Is there a gap in a four-state chain with the moves 03 ↔ 12 and 13 ↔ 23?

Each site of an infinite chain has the states |0⟩, |1⟩, |2⟩, |3⟩, and H = Σhᵢ, where hᵢ acts on 2 consecutive sites as P₁ + P₂, with orthogonal projectors on
P₁: 3|03⟩ − |12⟩
P₂: |13⟩ − 2|23⟩
Bound Δ, the infimum of the positive spectrum over all finite defects and domain walls between zero-energy states.

All bounds are rounded outwards (lower ones down, upper ones up). The percentage width comes from the printed bounds.

The moves conserve the count N(1) + N(2) + 2N(3). Up to period 3, the repeating patterns on which no term acts are 0, 1, 2, 3, 01, 02, 001, 002, 011, 021 and 022.

Upper bounds. H maps a finite defect in such patterns only to other shapes and positions of it, and any positive level among these is at least Δ. A search of thousands of defects for low levels gave these examples:
- …111 222… and …111 03 222… form a closed class, which stays in place. On it 10H = [[1,−3], [−3,9]]. Here there is 1 zero mode, and the next level is 1.
- …000 333…, …000 12 333… and …000 11 333… form a closed class, which stays in place. On it 10H = [[9,−3,0], [−3,9,−4], [0,−4,2]]. Here there is 1 zero mode, and the next level is (5 − √2)/5 ≤ 0.717158.

On 3 sites, h₁+h₂ splits the strings on which it acts into connected classes:
003 012 (and 13 more with this spectrum): [[9,−3], [−3,1]]/10, eigenvalues 0, 1
033 113 123: [[9,0,−3], [0,2,−4], [−3,−4,9]]/10, characteristic polynomial x(25x² − 50x + 23), eigenvalues 0, (5 − √2)/5, (5 + √2)/5

A short certificate, checked exactly, is M = {h₁,h₂} + ΣᵢΣ_P aᵢ(P) Pᵢ ≥ 0, where h = ΣP:
projector | a₁, a₂ | 1 − Σa
P₁ | 0.29, 0.01 | 0.7
P₂ | 0.01, 0.29 | 0.7
The anticommutators have total weight 1 at distance 1, as in H², and farther terms commute and have products ≥ 0. So the translates of M add up to at most H² − 0.7H, and Δ ≥ 0.7. On each class of connected states on which a term acts, M is
003 012 (and 7 more with this spectrum): [[9,−3], [−3,1]]/1000, eigenvalues 0, 1/100
013 023 (and 5 more with this spectrum): [[29,−58], [−58,116]]/500, eigenvalues 0, 29/100
033 113 123: [[261,120,−327], [120,58,−156], [−327,−156,421]]/1000, eigenvalues 0, 0.00513, 0.735

Lower bounds. Let εₘ be the least nonzero level of m consecutive terms with open ends. Terms more than 1 apart commute, so their products are ≥ 0, and ‖h‖ ≤ 1. Squaring the block and adding its translates, as Knabe did, then gives Δ ≥ (mεₘ − 1)/(m − 1). Gosset and Mozgunov's weights j(m + 1 − j) on the terms give (35/32)(ε₅ − 1/7) at m = 5. More flexibly, a semidefinite program makes Σᵢⱼhᵢhⱼ/(m − |i − j|) − γΣhᵢ/m + Y⊗1 − 1⊗Y ≥ 0 on the block, where Y acts on the excited states of m − 1 terms, within each class of strings that they connect. Over all translates Y cancels and only distant products are missing, so H² ≥ γH and Δ ≥ γ.
m | largest matrix | εₘ ≥ | in the class of | Knabe | Gosset–Mozgunov | unknowns in Y | γ | seconds
2 | 3 | 0.7171 | 033 | 0.4342 | 0.4342 | 2 | 0.717157 | 0.04
3 | 4 | 0.7171 | 0033 | 0.575 | 0.579 | – | not run | 0.02
4 | 6 | 0.7171 | 00033 | 0.6228 | 0.615 | – | not run | 0.06
5 | 9 | 0.7171 | 000033 | 0.646 | 0.628 | – | not run | 0.1

What mattered at m = 2. Each version of that inequality is limited by a worst block state (uncertified), whose products at distance 0, 1, … add up to about the best γ, in units of its energy.
version | % of its energy in the leading parts of h | products by distance | γ
Y = 0 | P₁: 50, P₂: 50 | 1.000, −0.566 | 0.4343
full | P₁: 50, P₂: 50 | 1.000, −0.283 | 0.717157

So 0.717157 ≤ Δ ≤ 0.717158, a width of under 0.001% of the upper bound.